Certifying the spin gap of a C₁₂H₁₂ hydrocarbon with one pentagon in the Hubbard model

The molecule is C₁₂H₁₂, with the SMILES C=CC=CC(C=C)=C1C=CC=C1. Its 12 carbons, numbered in that order, have one π orbital each, and the 12 bonds are 1–2–…–7, 8–9–10–11–12, 5–8 and 8–12. The Hamiltonian is H = −t Σ hᵢⱼ + U Σ nᵢ↑nᵢ↓, where hᵢⱼ = Σσ (c†ᵢσ cⱼσ + h.c.) hops along a bond. Here t = 1 and U = 4, so energies are in units of t.

For 12 π electrons in this finite lattice model, E(S) is the lowest energy with total spin S. Which spin lies lowest, and by how much?

Bounds are rounded outwards (lower ones down, upper ones up). Gaps and ratios come from the rounded numbers.

The Hückel levels are −2.261, −1.776, −1.445, −0.836, −0.618 (twice), 0.097, 0.762, 1.294, 1.618 (twice) and 2.165, so 12 free electrons close a shell below a gap of 0.715. The odd ring on atoms 8, 9, 10, 11 and 12 puts the graph outside Lieb's theorem. The table has the first four of the seven possible spins.

S | multiplets | free electrons | E(S) ≤ (Lanczos vector)
0 | 226,512 | −15.11 | −6.748
1 | 382,239 | −14.39 | −6.516
2 | 196,625 | −13.01 | −5.809
3 | 44,044 | −10.88 | −4.809

The trial states suggest Δ = E(1) − E(0) ≈ 0.232, but a positive lower bound on Δ needs a lower bound on E(1) above −6.748. We minimize ⟨H⟩ over moments for which ⟨A†B⟩ is a positive semidefinite matrix, and verify the dual solution in interval arithmetic. The sector enters as ⟨A†Z⟩ = 0 for Z = Σnᵢ − 12 and the total Sᶻ − S and S⁺, which annihilate a multiplet's top state. Moments are averaged over the symmetry (9↔12, 10↔11). Rung 0 draws A and B from 1, cᵢσ, nᵢ, nᵢ↑nᵢ↓, cᵢ↑cᵢ↓ and the spins Sᵢ, and each later rung adds a family, all together with adjoints, spin-rotated images and i ↔ j.

rung | added | moments | seconds | E(0) ≥ | E(1) ≥ | Δ ≥ | Δ ≤
0 | – | 354 and 648 | 0.6 | −14.818 | −14.383 | −7.635 | 8.302
1 | nᵢ↓cᵢ↑ on the 12 atoms | 496 and 932 | 0.9 | −7.996 | −7.626 | −0.878 | 1.480
2 | Sᶻᵢcⱼ↑ + S⁻ᵢcⱼ↓ on the 12 bonds | 986 and 1943 | 6.1 | −7.275 | −7.029 | −0.281 | 0.759
3 | Sᶻᵢcₖ↑ + S⁻ᵢcₖ↓ on the 14 pairs i, k two bonds apart | 1865 and 3880 | 30 | −7.050 | −6.852 | −0.104 | 0.534

No rung proves Δ > 0: the last leaves 0.336 between the bounds on E(1), which is 1.4 times the expected gap. The differences of each rung's two lower bounds, 0.370, 0.246 and 0.198 from rung 1 on, are only estimates. At rung 2, a rotation-invariant mixture with only ⟨S²⟩ ≥ 2 has 986 moments and gives E(1) ≥ −7.304, a loss of 0.275. Keeping Sᶻ = 1 but dropping the condition on S⁺ gives −7.037, a loss of 0.008.

Some uncertified moments at rung 3, beside the symmetry-averaged trial states', are:

moment | S = 0, optimum | S = 0, trial | S = 1, optimum | S = 1, trial
⟨Sᶻ₁⟩ | 0.000 | 0.000 | 0.188 | 0.165
⟨Sᶻ₂⟩ | 0.000 | 0.000 | −0.036 | −0.086
⟨Sᶻ₃⟩ | 0.000 | 0.000 | 0.130 | 0.187
⟨Sᶻ₄⟩ | 0.000 | 0.000 | −0.001 | −0.122
⟨Sᶻ₅⟩ | 0.000 | 0.000 | 0.102 | 0.207
⟨Sᶻ₆⟩ | 0.000 | 0.000 | −0.037 | −0.099
⟨Sᶻ₇⟩ | 0.000 | 0.000 | 0.132 | 0.180
⟨Sᶻ₈⟩ | 0.000 | 0.000 | 0.029 | −0.143
⟨h₁₂⟩ | 1.213 | 1.288 | 1.126 | 1.239
⟨h₂₃⟩ | 0.837 | 0.734 | 0.903 | 0.795
⟨h₃₄⟩ | 1.154 | 1.201 | 1.041 | 1.077
⟨h₄₅⟩ | 0.871 | 0.738 | 0.931 | 0.892
⟨h₅₆⟩ | 0.768 | 0.683 | 0.803 | 0.766
⟨h₅₈⟩ | 0.971 | 1.103 | 0.836 | 0.738
⟨h₆₇⟩ | 1.269 | 1.314 | 1.219 | 1.249
⟨h₈₉⟩ | 0.774 | 0.630 | 0.847 | 0.937
electrons per orbital at −0.836 | 1.656 | 1.635 | 1.649 | 1.665
electrons per orbital at −0.618 | 1.519 | 1.552 | 1.393 | 1.322
electrons per orbital at 0.097 | 0.702 | 0.624 | 0.888 | 0.992
electrons per orbital at 0.762 | 0.328 | 0.348 | 0.372 | 0.375

For other values of U the first rungs give these lower bounds on Δ.

U | E(0) ≤ | E(1) ≤ | difference | rung 1 | rung 2
1 | −12.289 | −11.733 | 0.556 | 0.289 | 0.424
2 | −9.954 | −9.545 | 0.409 | −0.250 | 0.099
8 | −3.844 | −3.720 | 0.124 | −0.944 | −0.345
16 | −2.001 | −1.937 | 0.064 | −0.614 | −0.213